How small can Au²⁴⁺ be?

The gold ion Au²⁴⁺ has 55 electrons and a fixed nucleus, with H = Σᵢ(−½∇ᵢ² − 79/rᵢ) + W (continuum, nonrelativistic, atomic units), where W sums 1/rᵢⱼ over 1485 pairs. What do bounds on energies prove about ⟨Σrᵢ⟩, ⟨Σrᵢ²⟩ and ⟨Σ1/rᵢ²⟩ in an exact ground state, of energy E?

Bounds are rounded outwards (lower ones down, upper ones up), as are the two percentages that pin ⟨Σ1/rᵢ²⟩. The gap and percentages come from the printed numbers.

The Hartree–Fock determinant [Kr] 4d¹⁰ 4f⁹ ⁶H° gives E ≤ −17620. So for an observable A and any number t, a lower bound L on H + tA gives, in the ground state, t⟨A⟩ ≥ L − E ≥ L + 17620. Smearing the 55 electrons to Gaussians of width s lowers their repulsion, and their difference from a screening charge (charges q shaped like exp(−r²/a²)) has a positive Coulomb energy. Dropping that square gives Onsager's inequality W ≥ Σᵢu(rᵢ) − D, with u(r) = maxₛ[Σq erf(r/√(a² + s²))/r − 1/(√(2π)s)] and D = ΣΣqq′/√(π(a² + a′²)). That leaves independent electrons, whose lowest levels we add up. At t = 0, (q, a) = (1.8, 0.019), (5.5, 0.053), (15.6, 0.13), (31.9, 0.36) gives D ≤ 5490.30 (the unrounded sum of self-energies near 68.0, 228, 747, 1128 and cross terms near 198, 241, 180, 690, 544, 1467). At a few radii, with one term for each Gaussian and the smeared electron's self-energy last, adding the terms as rounded:

r | best s | u(r) | screened charge 79 − ru
0.01 | 0.013 | 83 + 112 + 134 + 100 − 31 = 398 | 75.0
0.02 | 0.015 | 68 + 108 + 133 + 100 − 27 = 382 | 71.4
0.05 | 0.024 | 35.2 + 85.3 + 127.1 + 99.1 − 16.6 = 330.1 | 62.5
0.1 | 0.038 | 18.0 + 53.3 + 109.8 + 97.0 − 10.5 = 267.6 | 52.2
0.2 | 0.065 | 9.0 + 27.5 + 74.0 + 89.4 − 6.1 = 193.8 | 40.2
0.5 | 0.15 | 3.60 + 11.00 + 31.19 + 59.35 − 2.66 = 102.48 | 27.8
1 | 0.38 | 1.80 + 5.50 + 15.59 + 31.68 − 1.05 = 53.52 | 25.5

Lower bounds on the filled levels of −½∇² − 79/r + u are 1s² −2737.11, 2s² −483.47, 2p⁶ −467.44, 3s² −135.17, 3p⁶ −127.33, 3d¹⁰ −112.30, 4s² −48.68, 4p⁶ −45.18, 4d¹⁰ −38.64, 4f⁹ −29.87, so E ≥ −12426.79 − 5490.30 ≥ −17918. That gap, 298 or 1.7% of the upper bound's size, gets divided by t, so t can't be small, while a large t distorts the atom.

The virial theorem puts the kinetic energy at T ≤ 17918. Hardy's inequality gives ⟨Σ1/rᵢ²⟩ ≤ 8T ≤ 143344. Filling oscillator shells, 2 × 1.5 + 6 × 2.5 + 12 × 3.5 + 20 × 4.5 + 15 × 5.5 = 232.5, gives ⟨Σrᵢ²⟩ ≥ 232.5²/2T ≥ 1.50. Filling hydrogenic ones gives ⟨Σ1/rᵢ⟩ ≤ 2√((2/2 + 8/8 + 18/18 + 27/32)T) ≤ 525, so ⟨Σrᵢ⟩ ≥ 55²/525 ≥ 5.7. Adding tA to the one-electron potential, and refitting the screening, gives, around the best t:

A | t | L | ⟨A⟩
Σ1/rᵢ² | −0.015 | −18445 | ≤ 55000
Σ1/rᵢ² | −0.03 | −19054 | ≤ 47800
Σ1/rᵢ² | −0.07 | −21355 | ≤ 53358
Σ1/rᵢ² | 0.03 | −17040 | ≥ 19333
Σ1/rᵢ² | 0.07 | −16117 | ≥ 21471
Σ1/rᵢ² | 0.15 | −14759 | ≥ 19073
Σrᵢ | 100 | −16525 | ≥ 10.9
Σrᵢ | 200 | −15272 | ≥ 11.7
Σrᵢ | 500 | −11931 | ≥ 11.3
Σrᵢ² | 150 | −17185 | ≥ 2.90
Σrᵢ² | 300 | −16605 | ≥ 3.38
Σrᵢ² | 700 | −15350 | ≥ 3.24

With the term 300r², (q, a) = (1.5, 0.018), (4.8, 0.047), (11.9, 0.11), (36.6, 0.26) gives D ≤ 6424.17 and, per electron, the lower bounds 1s² −2706.48, 2s² −453.79, 2p⁶ −437.53, 3s² −102.38, 3p⁶ −94.99, 3d¹⁰ −81.13, 4s² 6.49, 4p⁶ 9.23, 4d¹⁰ 13.50, 4f⁹ 16.47, so H + tA ≥ −10180.13 − 6424.17 ≥ −16605. Hence ⟨Σrᵢ²⟩ ≥ (−16605 + 17620)/300 ≥ 3.38.

With the term 200r, (q, a) = (1.7, 0.018), (4.7, 0.049), (13.5, 0.11), (35.3, 0.27) gives D ≤ 6522.51 and, per electron, the lower bounds 1s² −2695.56, 2s² −436.01, 2p⁶ −421.23, 3s² −75.13, 3p⁶ −68.46, 3d¹⁰ −56.23, 4s² 36.32, 4p⁶ 39.02, 4d¹⁰ 43.38, 4f⁹ 47.18, so H + tA ≥ −8748.66 − 6522.51 ≥ −15272. Hence ⟨Σrᵢ⟩ ≥ (−15272 + 17620)/200 ≥ 11.7.

The term −0.03/r² lowers the effective l of s states to √(¼ − 0.06) − ½ = −0.064. Then (q, a) = (1.7, 0.017), (5.5, 0.049), (16.1, 0.13), (31.5, 0.36) gives D ≤ 5568.18 and, per electron, the lower bounds 1s² −3165.74, 2s² −527.29, 2p⁶ −478.04, 3s² −144.68, 3p⁶ −129.40, 3d¹⁰ −113.00, 4s² −51.29, 4p⁶ −45.76, 4d¹⁰ −38.84, 4f⁹ −29.92, so H + tA ≥ −13484.88 − 5568.18 ≥ −19054. Hence ⟨Σ1/rᵢ²⟩ ≤ (−19054 + 17620)/(−0.03) ≤ 47800.

For comparison, per electron in the determinant's (not canonical) orbitals:

subshell | ⟨1/r²⟩ | ⟨r⟩ | ⟨r²⟩
1s | 12338 | 0.0192 | 0.000491
2s | 1381 | 0.0806 | 0.00762
2p | 461 | 0.0682 | 0.00562
3s | 315 | 0.203 | 0.0469
3p | 105 | 0.193 | 0.0432
3d | 61.2 | 0.169 | 0.0333
4s | 84.3 | 0.435 | 0.212
4p | 28.0 | 0.437 | 0.215
4d | 15.5 | 0.437 | 0.218
4f | 9.21 | 0.426 | 0.210
sum over all 55 | 32650 | 15.6 | 6.52

So ⟨Σ1/rᵢ²⟩, of which 1s supplies 76%, is pinned between 65% and 147% of the determinant's value. The bound on ⟨Σrᵢ⟩ reaches 75% (from T alone, 37%), and that on ⟨Σrᵢ²⟩, of which 4d supplies 33%, reaches 52% (from T alone, 23%). Neither gets an upper bound, since for t < 0 the energy is unbounded below.